N–H stretches of (trifluoromethyl)amine with 4 quanta

In (trifluoromethyl)amine (SMILES NC(F)(F)F), take 2 N–H bonds that share their N atom, and no other motion. With Δrᵢ a bond's extension and Morse parameters a = 2.12 Å⁻¹, let xᵢ = aᵢΔrᵢ ∈ ℝ, pᵢ = −i∂/∂xᵢ and yᵢ = 1 − exp(−xᵢ). Masses, angles and B3LYP/def2-SVP force constants, rounded, give in cm⁻¹

H = 80.6(p₁² + p₂²) − 3.81p₁p₂ + 40300(y₁² + y₂²) − 240y₁y₂.

With eigenvalues E₀ ≤ E₁ ≤ … counted by multiplicity, enclose the cluster E₁₀ to E₁₄, in which the bonds share 4 quanta. All claims are about this model, not about experiment.

Bounds, including derived ones and the highest Ritz value, are rounded outwards (lower ones down, upper ones up), and the fraction paid for each cross term is rounded up. Percentages come from the printed numbers.

Uncoupled, the Morse levels are 3604.542(v + ½) − 80.6(v + ½)². In products of those states the cluster's diagonal energies are 16369.3 for |40⟩, |04⟩; 16851.5 for |31⟩, |13⟩; 17012.2 for |22⟩. Moving one quantum gives elements such as ⟨40|H|31⟩ = −79.7 and ⟨31|H|22⟩ = −98.1; for harmonic bonds 1 and 2 with a single quantum it would be −1.905·22.36 − 120/22.36 = −48.0, where 22.36 is √(40300/80.6). The eigenvalues of this block are the usual local-mode estimate, and are not bounds.

To count levels, pay for each cross term out of its two squares (2|ab| ≤ a² + b²). That leaves 0.976 of the pᵢ² terms and 0.997 of the yᵢ² terms, so H is at least a sum of Morse oscillators with levels 3555.679(v + ½) − 78.6656(v + ½)². It gives E₁₀ ≥ 16165.7, which is 189 too low. But it has just 15 states with at most 4 quanta, and the lowest of the others, |05⟩, proves E₁₅ ≥ 18934.7.

That is 1842 above the highest Ritz value in those 15 products, 17093.07, so Temple's inequality, with that Ritz vector's variance, gives E₁₄ ≥ 17087.76. For the other levels it would divide by spacings inside the cluster. Lehmann's method needs only the outer gap: if (H − λ)(H − 18934.7) is negative on a j-dimensional space, then E_(15−j) > λ. The table gives the distance between Lehmann's and Ritz's bounds before rounding (but with their floating-point margins), for three levels and for the widest in the cluster, which is also given relative to the cluster's spread of 737.

quanta in the basis | functions | E₀ | E₁₀ | E₁₄ | widest | widest/spread | time
≤ 4 | 15 | 6.1×10⁻⁵ | 2.4 | 5.3 | 5.8 | 0.79% | 20 ms
≤ 6 | 28 | 1.3×10⁻⁶ | 0.45 | 0.36 | 1.1 | 0.15% | 20 ms
≤ 8 | 45 | 4.0×10⁻⁷ | 0.017 | 0.0096 | 0.033 | 0.0045% | 30 ms
≤ 10 | 66 | 4.7×10⁻⁷ | 0.00096 | 0.00043 | 0.0012 | 0.00016% | 40 ms

The best enclosures are 3563.93465 ≤ E₀ ≤ 3563.93466 and the following. The last column is the Ritz state's weight on products with all quanta in one bond, uncertified.

level | enclosure | block's eigenvalue | which is | weight
E₁₀ | [16354.2137, 16354.2148] | 16354.915 | too high | 0.97
E₁₁ | [16355.9467, 16355.9477] | 16356.733 | too high | 0.98
E₁₂ | [16778.8153, 16778.8166] | 16780.08 | too high | 0.03
E₁₃ | [16868.3860, 16868.3869] | 16869.78 | too high | 0.02
E₁₄ | [17091.2109, 17091.2114] | 17092.33 | too high | 0.002

The same calculation encloses the lower clusters. The lowest 2 levels of a cluster span [89.522, 89.523] with 1 quantum, [41.139, 41.141] with 2, [10.611, 10.612] with 3 and [1.7319, 1.7340] with 4. So for these N–H bonds the span provably shrinks from 1 to 4 quanta.

Gaps and ratios use the printed bounds unless stated. Intermediate decimals and uncertified values are each rounded from full precision.